Cutting a 10-site piece of the triangular lattice into fragments: lower bounds in the Hubbard model

The sites, with one orbital each, lie on a triangular grid:

     1
   2   3   4   5
 6   7   8   9
          10

The 17 nearest-neighbour bonds are 1–2–3–4–5, 6–7–8–9–10, 1–3, 2–6, 2–7, 3–7, 3–8, 4–8, 4–9, 5–9 and 8–10. The Hamiltonian is H = −Σ tᵢⱼhᵢⱼ + U Σ nᵢ↑nᵢ↓, where hᵢⱼ = Σσ (c†ᵢσ cⱼσ + h.c.) hops along a bond. The hopping tᵢⱼ is 1.5 on 2–6 and 5–9, and 1 on the other bonds, with U = 12.

We bound E₀, the lowest energy of this finite lattice model with nine electrons, using interacting pieces of at most six sites.

Bounds are rounded outwards (lower ones down, upper ones up, after a tiny safety margin that can shift even round values), unless marked “about”. Gaps and percentages come from the printed numbers.

From above, the best determinant found, with Sᶻ = 3/2, gives −4.487 and a Lanczos vector of spin 1/2 over 52,920 determinants gives E₀ ≤ −6.316, with a hopping energy of −9.14. For a lower bound, put xᵢ = nᵢ − 1 and qᵢ = xᵢ²/2. Since Σxᵢ = −1, the on-site terms equal 12Σqᵢ − 6, and any multiple μ(Σxᵢ + 1) can be subtracted. If H is cut into pieces, E₀ is at least the sum of their lowest eigenvalues, each taken over all electron numbers N and spins S (Anderson's bound).

Start with the bonds. Each term is shared equally among those of the 17 pieces that contain it. Here μ = −5.4, which leaves a constant of −0.6. Like pieces share a row.

piece | how many | N, S | energy ≥
−h₁₂ + 6q₁ + 3q₂ + 2.7x₁ + 1.35x₂ | 4 | 2, 0 | −0.807
−h₁₃ + 6q₁ + 2.4q₃ + 2.7x₁ + 1.08x₃ | 2 | 2, 0 | −0.878
−h₂₃ + 3q₂ + 2.4q₃ + 1.35x₂ + 1.08x₃ | 6 | 2, 0 | −1.068
−1.5h₂₆ + 3q₂ + 6q₆ + 1.35x₂ + 2.7x₆ | 2 | 2, 0 | −1.563
−h₂₇ + 3(q₂ + q₇) + 1.35(x₂ + x₇) | 2 | 2, 0 | −1.001
−h₃₈ + 2.4(q₃ + q₈) + 1.08(x₃ + x₈) | 1 | 2, 0 | −1.133

So E₀ ≥ −0.6 − 4×0.807 − 2×0.878 − 6×1.068 − 2×1.563 − 2×1.001 − 1.133 = −18.253. The pieces' ground states disagree: ⟨q₂⟩ is 0.074 in {1, 2} but 0.111 in {2, 3} (the symmetry-averaged trial state has 0.085). Moving a little of a term to the piece where it contributes the higher energy raises the sum.

The next table tunes the shares, then adds a free-electron piece that spans the whole graph (its minimum is −Σ|one-electron levels|), and then lets overlapping pieces trade terms Sᵢ·Sⱼ, xᵢxⱼ and longer hops that cancel in the sum. Each entry has its own tuned μ. A piece that lies inside a larger one is dropped.

pieces | how many | sites in each | equal | tuned | free piece | trades | gap/hopping energy | seconds
bonds | 17 | 2 | −18.18 | −17.87 | −13.28 | −13.28 | 76% | 1.1
stars (a site and its neighbours) | 6 | 5–6 | −7.82 | −7.13 | −7.13 | −6.94 | 6.8% | 7.2
connected triples | 32 | 3 | −13.46 | −9.62 | −9.62 | −9.44 | 34% | 5.2
triangles | 8 | 3 | −10.49 | −9.68 | −9.68 | −9.67 | 37% | 0.6
connected sets of four | 55 | 4 | −12.47 | −8.14 | −8.14 | −7.95 | 18% | 27
fused triangles (joined in pairs where they share a bond) | 7 | 4 | −9.46 | −8.31 | −8.31 | −8.14 | 20% | 1.6

For the stars, the three steps remove 46%, 0% and 13% of the equal shares' gap. Without the free piece, the tuned bonds do worse than simply dropping U, which gives about −16.56.

Here is a whole certificate on the stars, with the shares from the column “tuned” rounded. Here μ = −3.16, which leaves a constant of −2.84. Copies are images under the symmetry (1↔10, 2↔9, 3↔8, 4↔7, 5↔6). A piece's slack is its mean in the symmetry-averaged trial state less its bound.

piece | copies | N, S | energy ≥ | slack
−0.17h₁₂ − 0.57h₁₃ − 0.31h₂₃ − 0.22h₂₇ − 0.48h₃₄ − 0.38(h₃₇ + h₃₈) − 0.13h₄₈ − 0.29h₇₈ + 4.44q₁ + 1.21q₂ + 6.16q₃ + 1.97(q₄ + q₈) + 2.45q₇ + 1.18x₁ + 0.22x₂ + 1.52x₃ + 0.58x₄ + 0.66x₇ + 0.46x₈ | 2 | 5, 1/2 | −0.663 | 0.200
−0.83h₁₂ − 0.43h₁₃ − 0.49h₂₃ − 1.17h₂₆ − 0.53h₂₇ − 0.39h₃₇ − 0.64h₆₇ + 7.56q₁ + 8.75q₂ + 2.2q₃ + 8.8q₆ + 4.22q₇ + 1.98x₁ + 2.34x₂ + 0.68x₃ + 2.35x₆ + 1.13x₇ | 2 | 4, 0 | −1.086 | 0.122
−0.2h₂₃ − 0.33h₂₆ − 0.25h₂₇ − 0.1h₃₇ − 0.12h₃₈ − 0.36h₆₇ − 0.23h₇₈ + 2.04q₂ + 0.72q₃ + 3.2q₆ + 3.36q₇ + 0.95q₈ + 0.6x₂ + 0.19x₃ + 0.81x₆ + 0.79x₇ + 0.31x₈ | 2 | 5, 1/2 | −0.397 | 0.086

So E₀ ≥ −2.84 − 2×0.663 − 2×1.086 − 2×0.397 = −7.132. The slacks of all copies add up to 0.816, which is this certificate's gap, and 49% of that lies in the piece on {1, 2, 3, 4, 7, 8} and its image. The best entry in the table of all the cuts gives −6.94 ≤ E₀ ≤ −6.316.